Temple and Schur bounds for Mn₃Cu₂ as a centred tetrahedron

Sites 1, 4, 5 are Mn²⁺ (s = 5/2); sites 2, 3 are Cu²⁺ (s = 1/2). H = Σ J Sᵢ·Sⱼ over 10 bonds (model values, cm⁻¹):
J = 20 on 1–2, 1–3, 2–3, 2–4, 3–4
J = 10 on 2–5
J = 9 on 3–5
J = 8 on 4–5
J = 6 on 1–5
J = 3 on 1–4
Bound E(S), the lowest energy of total spin S, and find the ground state's spin.

Bounds are rounded outwards (lower ones down, upper ones up), and the squared elements w and the terms of Schur's sum are rounded up. Errors and differences come from the printed numbers.

With S(…) summing spins, H is H₀ = 3 S₁·S₄ + 20 S(1,4)·S₃ + 20 S(1,3,4)·S₂ + 8 S(1,2,3,4)·S₅ plus V = −2 S₁·S₅ + 2 S₂·S₅ + S₃·S₅. If S(1,4), S(1,3,4) and S(1,2,3,4) have spins a, b and c, H₀ has Kambe's levels ε = −8.5 a(a+1) + 6 c(c+1) + 4 S(S+1) − 76.25. Piece by piece,
  S₅·S(2,3) ≥ −1×(5/2 + 1) = −3.5
  −2 S₁·S₅ ≥ −2×(5/2)×(5/2) = −12.5
  S₂·S₅ ≥ −(1/2)×(5/2 + 1) = −1.75
Pairs in several pieces get their full J: 2×1 = 2 on 2–5. So V ≥ −3.5 − 12.5 − 1.75 = −17.75.

By Weyl, a sector's nth level is at least its nth ε − 17.75; ρ is this bound for n = 2. Its first Kambe state has ⟨H⟩ = η ≥ E, where each bond of V adds J × projection factors × the dot product of the groups it joins. V's squared elements w to other states follow from 6j symbols, and only nonzero ones are listed. Temple gives E ≥ η − Σw/(ρ − η) if η < ρ. The Schur complement gives E ≥ L if L < ρ and Σ w/(ε − 17.75 − L) ≤ η − L.

S = 3/2, 16 multiplets: (a, b, c) = (5, 9/2, 4) at ε = −196.25, (4, 7/2, 3) at −159.25, (3, 5/2, 2) at −127.25, (4, 7/2, 4) at −111.25, …
  η = −196.25 − 2×(3/5)×(−25/2) + 2×(−1/10)×(−25/2) + 1×(−1/10)×(−25/2) = −177.5, and ρ = −177.
  To (4, 7/2, 3) at −159.25: w = 2²×275/192 < 5.73
  To (4, 7/2, 4) at −111.25: w = 2²×1375/5184 < 1.061
  To (4, 9/2, 4) at −111.25: w = 2²×275/1296 < 0.8488
  Temple: E ≥ −177.5 − 7.6398/0.5 ≥ −192.780.
  Schur: L = −179.678 works, as 5.73/2.678 + 1.061/50.678 + 0.8488/50.678 ≤ 2.1397 + 0.021 + 0.0168 = 2.1775 ≤ 2.178.

S = 5/2, 21 multiplets: (a, b, c) = (5, 9/2, 4) at ε = −176.25, (4, 7/2, 3) at −139.25, (5, 9/2, 5) at −116.25, (5, 11/2, 5) at −116.25, …
  η = −176.25 − 2×(3/5)×(−10) + 2×(−1/10)×(−10) + 1×(−1/10)×(−10) = −161.25, and ρ = −157.
  To (4, 7/2, 3) at −139.25: w = 2²×275/81 < 13.581
  To (5, 9/2, 5) at −116.25: w = (−6×2 − 11×2 − 1)²×1/176 < 6.9603
  To (5, 11/2, 5) at −116.25: w = (−2 − 2×1)²×15/88 < 2.7273
  To (4, 7/2, 4) at −91.25: w = 2²×55/324 < 0.67902
  To (4, 9/2, 4) at −91.25: w = 2²×11/81 < 0.54321
  To (4, 9/2, 5) at −31.25: w = 2²×1/1296 < 0.0030865
  Temple: E ≥ −161.25 − 24.4939165/4.25 ≥ −167.014.
  Schur: L = −163.644 works, as 13.581/6.644 + 6.9603/29.644 + 2.7273/29.644 + 0.67902/54.644 + 0.54321/54.644 + 0.0030865/114.644 ≤ 2.0441 + 0.2348 + 0.09201 + 0.01243 + 0.00995 + 0.00003 = 2.39332 ≤ 2.394.

S = 1/2, 8 multiplets: (a, b, c) = (4, 7/2, 3) at ε = −171.25, (3, 5/2, 2) at −139.25, (3, 5/2, 3) at −103.25, (3, 7/2, 3) at −103.25, …
  η = −171.25 − 2×(5/8)×(−10) + 2×(−1/8)×(−10) + 1×(−1/8)×(−10) = −155, and ρ = −157.
  To (3, 5/2, 2) at −139.25: w = 2²×25/21 < 4.762
  To (3, 5/2, 3) at −103.25: w = 2²×125/147 < 3.402
  To (3, 7/2, 3) at −103.25: w = 2²×125/196 < 2.552
  Temple fails, as η ≥ ρ.
  Schur: L = −158.448 works, as 4.762/1.448 + 3.402/37.448 + 2.552/37.448 ≤ 3.2887 + 0.0909 + 0.0682 = 3.4478 ≤ 3.448.

S = 7/2, 20 multiplets: (a, b, c) = (5, 9/2, 4) at ε = −148.25, (4, 7/2, 3) at −111.25, (5, 9/2, 5) at −88.25, (5, 11/2, 5) at −88.25, …
  η = −148.25 − 2×(3/5)×(−13/2) + 2×(−1/10)×(−13/2) + 1×(−1/10)×(−13/2) = −138.5, and ρ = −129.
  To (4, 7/2, 3) at −111.25: w = 2²×3025/576 < 21.007
  To (5, 9/2, 5) at −88.25: w = (−6×2 − 11×2 − 1)²×36/3025 < 14.579
  To (5, 11/2, 5) at −88.25: w = (−2 − 2×1)²×216/605 < 5.7124
  To (4, 7/2, 4) at −63.25: w = 2²×1859/25920 < 0.28689
  To (4, 9/2, 4) at −63.25: w = 2²×1859/32400 < 0.22951
  To (4, 9/2, 5) at −3.25: w = 2²×4/2475 < 0.0064647
  Temple: E ≥ −138.5 − 41.8212647/9.5 ≥ −142.903.
  Schur: L = −140.862 works, as 21.007/11.862 + 14.579/34.862 + 5.7124/34.862 + 0.28689/59.862 + 0.22951/59.862 + 0.0064647/119.862 ≤ 1.77095 + 0.4182 + 0.16386 + 0.0048 + 0.00384 + 0.00006 = 2.36171 ≤ 2.362.

Diagonalization certifies −177.712361 ≤ E(3/2) ≤ −177.712360. Errors from that upper end, relative to η − E ≈ −177.5 + 177.71236 = 0.21236, with Schur and Ritz keeping the lowest Kambe states exactly:
  Weyl: ≥ −214 (17088%)
  Temple: ≥ −192.780 (7095%)
  1 state: ≥ −179.678 (926%), ≤ −177.5 (100%)
  2 states: ≥ −177.733 (9.7%), ≤ −177.677 (17%)
  3 states: ≥ −177.732 (9.2%), ≤ −177.679 (16%)
  5 states: ≥ −177.71259 (0.11%), ≤ −177.71169 (0.32%)
  10 states: ≥ −177.712364 (<0.01%), ≤ −177.712348 (<0.01%)
With the true second level, about −146.15, in place of ρ, Temple's formula would give −177.5 − 7.6398/31.35 ≈ −177.744, an error of 15%.

For other spins Weyl gives E(9/2) ≥ −130 from (5, 9/2, 4), E(11/2) ≥ −86 from (5, 9/2, 4), E(13/2) ≥ −34 from (5, 9/2, 4), and no less for the rest. So S = 3/2 is lowest, by between −163.644 + 177.71236 = 14.06836 and −161.25 + 177.712361 = 16.462361 cm⁻¹.